Three proposed lower bounds for three attracting masses, 1, 3 and 5

In the 3D continuum (ħ = 1), three particles with masses 1, 3 and 5 have
H = p₁²/2 + p₂²/6 + p₃²/10 − 3/r₁₂ − 1/r₁₃ − 3/r₂₃.
E is the bottom of the spectrum at zero total momentum.
Test these claims.
(a) E is concave in the inverse masses and couplings, so they may be replaced by their means, 23/45 and 7/3. Hall and Post's bound then gives E ≥ −(9/8)·(7/3)²/(23/45).
(b) With reduced masses 3/4, 5/6 and 15/8, no pair can lie below its own ground state, so E ≥ −27/8 − 5/12 − 135/16.
(c) Replace each −g/r by its tangent in r², −3g/(2d) + gr²/(2d³), with g/d³ = 2mᵢmⱼ. All six modes then have frequency √18, so E ≥ 3√18 − 1.5·(54^(1/3) + 10^(1/3) + 270^(1/3)).

Final and intermediate bounds are rounded outwards (lower ones down, upper ones up) unless marked otherwise, with their coefficients rounded in the safe direction. The gap comes from the printed bounds.

1. A trial state. Any state's mean energy bounds E from above. Put r₁₂ = x + y, r₁₃ = x + z, r₂₃ = y + z, with volume r₁₂r₁₃r₂₃ dx dy dz. For the weight exp(−αx − βy − γz), let Π = αβγ. In units of 1/Π³, the overlap (the integral of 1) is 2(α + β + γ)(αβ + αγ + βγ) − 4Π, and the integral of 1/r₁₂ is 2α²β² + (α + β + γ)Π. By parts, ψ = e^(−F) has ⟨p²⟩ = ⟨∇²F⟩/2. Take ψ = exp(−r₁₂ − r₁₃ − 7r₂₃/2).
ψ² has (α, β, γ) = (4, 9, 9), Π = 324 and overlap 2·22·153 − 4·324 = 5436. 1/r₁₂ gives 2·36² + 7128 = 9720, 1/r₁₃ gives 2·36² + 7128 = 9720 and 1/r₂₃ gives 2·81² + 7128 = 20250.
Then p₁² gives 9720 + 9720 = 19440, p₂² gives 9720 + (7/2)·20250 = 80595 and p₃² gives 9720 + (7/2)·20250 = 80595. The kinetic energy is (1/2)·19440 + (1/6)·80595 + 0.1·80595 = 31212 and the net attraction is 3·9720 + 9720 + 3·20250 = 99630.
Multiplying the exponents by λ gives ⟨H⟩ ≤ 5.7418λ² − 18.327λ. At λ ≈ 1.596, E ≤ −18.327²/(4·5.7418) ≤ −14.62.

2. A bound that holds. Each of these momenta is conjugate to its pair's separation, and is squared using p₁ + p₂ + p₃ = 0:
k₁₂ = 7p₁/8 − p₂/8, k₁₂² = 7p₁²/8 + p₂²/8 − 7p₃²/64
k₁₃ = 0.9p₁ − p₃/10, k₁₃² = 0.9p₁² − 0.09p₂² + p₃²/10
k₂₃ = 0.47p₂ − 0.53p₃, k₂₃² = −0.2491p₁² + 0.47p₂² + 0.53p₃²
The kinetic energy is at least 0.48k₁₂² + 0.16k₁₃² + 0.257k₂₃², term by term:
p₁²: (7/8)·0.48 + 0.9·0.16 − 0.2491·0.257 ≤ 1/2
p₂²: (1/8)·0.48 − 0.09·0.16 + 0.47·0.257 ≤ 1/6
p₃²: −(7/64)·0.48 + 0.1·0.16 + 0.53·0.257 ≤ 0.1
As ak² − g/r ≥ −g²/(4a), E ≥ −(9/0.48 + 1/0.16 + 9/0.257)/4 ≥ −15.01.

3. The claims.
(a) comes to −11.99 (rounded down), and is false: the trial state lies at least 2.63 below it. Concavity runs the other way: the symmetric system is the mean of the six relabellings of this one, so its energy is at least E.
(b) comes to −12.23 (rounded down), and is false: the trial state lies at least 2.39 below it. At zero total momentum the pairs' kinetic energies add up to the total only with the weights (mᵢ + mⱼ)/9, which are 4/9, 2/3 and 8/9.
(c) comes to −5.87 (rounded down), and is false: the trial state lies at least 8.75 below it. −1/r is concave in r², so its tangents lie above it, and the number is an upper bound.

Result: −15.01 ≤ E ≤ −14.62. The gap is 2.7% of the trial state's total binding, 14.62.